A wire network of seven cells at flux 1/6 per square

1 · 2
3 4 5
6 7 ·

Equal digits mark the unit squares of one cell, and thin wires follow the cells' outlines. With f = 1/6 flux quanta per square, bound the lowest eigenvalue λ of (−i d/ds − a)², where a is the vector potential along a wire and junctions are Kirchhoff. In a superconductor, λ sets the Little–Parks shift of Tc.

Bounds are rounded outwards (lower ones down, upper ones up). Percentages come from the printed bounds.

From the picture's lower left corner, the junctions are at A(0, 2), B(1, 2), C(2, 2), D(3, 2), E(0, 1), F(1, 1), G(2, 1), H(1, 0). A ring of length P whose flux is δ from an integer costs at least (2πδ/P)². Share out each wire's kinetic energy among rings:

cells enclosed | wires | P | flux | level | share | share×level ≥
1 | AB AB′ | 4 | 1/6 | π²/144 | 1/3 | 0.0228
2 | CD CD′ | 4 | 1/6 | π²/144 | 1/2 | 0.0342
5 | CD CG DG | 4 | 1/6 | π²/144 | 1/6 | 0.0114
2, 5 | CD′ CG DG | 6 | 1/3 | π²/81 | 1/3 | 0.0406
1, 3, 4 | AB′ AE BC CG EF FG | 8 | 1/2 | π²/64 | 1/6 | 0.0257
1, 3, 6 | AB′ AE BF EH FH | 8 | 1/2 | π²/64 | 1/3 | 0.0514
2, 4, 5 | BC BF CD′ DG FG | 8 | 1/2 | π²/64 | 1/6 | 0.0257
3, 4, 5 | AB AE BC CD DG EF FG | 8 | 1/2 | π²/64 | 1/6 | 0.0257
3, 4, 7 | AB AE BC CG EF FH GH | 8 | 1/2 | π²/64 | 1/6 | 0.0257
3, 6, 7 | AB AE BF EH FG GH | 8 | 1/2 | π²/64 | 1/6 | 0.0257
4, 5, 7 | BC BF CD DG FH GH | 8 | 1/2 | π²/64 | 1/6 | 0.0257
4, 6, 7 | BC BF CG EF EH GH | 8 | 1/2 | π²/64 | 1/6 | 0.0257

No wire's shares may exceed 1 in all, and each wire collects share×level from every ring through it. The phase θ is for later.

wire | cells beside it | ℓ | θ = 2πf∫x dy | share used | cost per probability
AB | 1, 3 | 1 | 0 | 5/6 | 0.0228 + 0.0257 + 0.0257 + 0.0257 = 0.0999
AB′ | 1 | 3 | −π/3 | 5/6 | 0.0228 + 0.0257 + 0.0514 = 0.0999
AE | 3 | 1 | 0 | 1 | 0.0257 + 0.0514 + 0.0257 + 0.0257 + 0.0257 = 0.1542
BC | 4 | 1 | 0 | 1 | 0.0257 + 0.0257 + 0.0257 + 0.0257 + 0.0257 + 0.0257 = 0.1542
BF | 3, 4 | 1 | −π/3 | 1 | 0.0514 + 0.0257 + 0.0257 + 0.0257 + 0.0257 = 0.1542
CD | 2, 5 | 1 | 0 | 1 | 0.0342 + 0.0114 + 0.0257 + 0.0257 = 0.0970
CD′ | 2 | 3 | −π/3 | 1 | 0.0342 + 0.0406 + 0.0257 = 0.1005
CG | 4, 5 | 1 | −2π/3 | 1 | 0.0114 + 0.0406 + 0.0257 + 0.0257 + 0.0257 = 0.1291
DG | 5 | 2 | −π | 1 | 0.0114 + 0.0406 + 0.0257 + 0.0257 + 0.0257 = 0.1291
EF | 3, 6 | 1 | 0 | 2/3 | 0.0257 + 0.0257 + 0.0257 + 0.0257 = 0.1028
EH | 6 | 2 | 0 | 2/3 | 0.0514 + 0.0257 + 0.0257 = 0.1028
FG | 4, 7 | 1 | 0 | 2/3 | 0.0257 + 0.0257 + 0.0257 + 0.0257 = 0.1028
FH | 6, 7 | 1 | −π/3 | 2/3 | 0.0514 + 0.0257 + 0.0257 = 0.1028
GH | 7 | 2 | −2π/3 | 2/3 | 0.0257 + 0.0257 + 0.0257 + 0.0257 = 0.1028

The cheapest wire bounds the whole, so λ ≥ 0.0970, set by CD. From above, London's trial state has constant modulus. If its phase winds (0, 0, 0, 0, 0, 0, 0) times around the cells, its loop currents 2πj obey Kirchhoff's equations, with lengths as resistances and winding − flux as the source:

4j₁ − j₃ = −1/6
4j₂ − j₅ = −1/6
−j₁ + 4j₃ − j₄ − j₆ = −1/6
−j₃ + 4j₄ − j₅ − j₇ = −1/6
−j₂ − j₄ + 4j₅ = −1/6
−j₃ + 4j₆ − j₇ = −1/6
−j₄ − j₆ + 4j₇ = −1/6

Thus j ≈ (−0.0693, −0.0632, −0.1107, −0.1142, −0.0860, −0.0927, −0.0934), and Σj×(right side) ≈ 0.1049. Times 4π², over the total length 21, this gives λ ≤ 0.1973. The windings (0, 0, 0, 1, 0, 0, 0) give the next-lowest value, 0.3666.

Solving on each wire gives an exact count. The levels below k² number Σ⌊kℓ/π⌋ plus the negative pivots of the Hermitian matrix with diagonal Σ cot kℓ and off-diagonals −Σexp(iθ)/sin kℓ.

Here every kℓ is below π, so only the pivots count.

k | pivots, A to H | count
0.4317 | 4.62, 4.79, 5.60, 1.65, 3.22, 4.45, 0.762, 0.0043 | 0
0.4318 | 4.62, 4.79, 5.60, 1.65, 3.22, 4.45, 0.758, −0.0042 | 1

The count gives 0.186364 ≤ λ ≤ 0.186452. The rings reach 52% of that upper bound, and London's exceeds it by 5.8%.

The three methods at this and other fields:

flux f | rings' bound, best shares | λ | London's bound | windings
1/16 | 0.0161 | 0.0276 to 0.0277 | 0.0278 | (0, 0, 0, 0, 0, 0, 0)
1/8 | 0.0625 | 0.108 to 0.109 | 0.111 | (0, 0, 0, 0, 0, 0, 0)
1/6 | 0.102 | 0.186364 to 0.186452 | 0.198 | (0, 0, 0, 0, 0, 0, 0)
3/16 | 0.110 | 0.224 to 0.225 | 0.250 | (0, 0, 0, 0, 0, 0, 0)
1/4 | 0.184 | 0.302 to 0.303 | 0.399 | (0, 0, 0, 1, 0, 0, 0)
3/8 | 0.187 | 0.449 to 0.450 | 0.572 | (0, 0, 1, 0, 1, 0, 0)
1/2 | 0.333 | 0.451 to 0.452 | 0.563 | (0, 0, 1, 0, 1, 0, 1)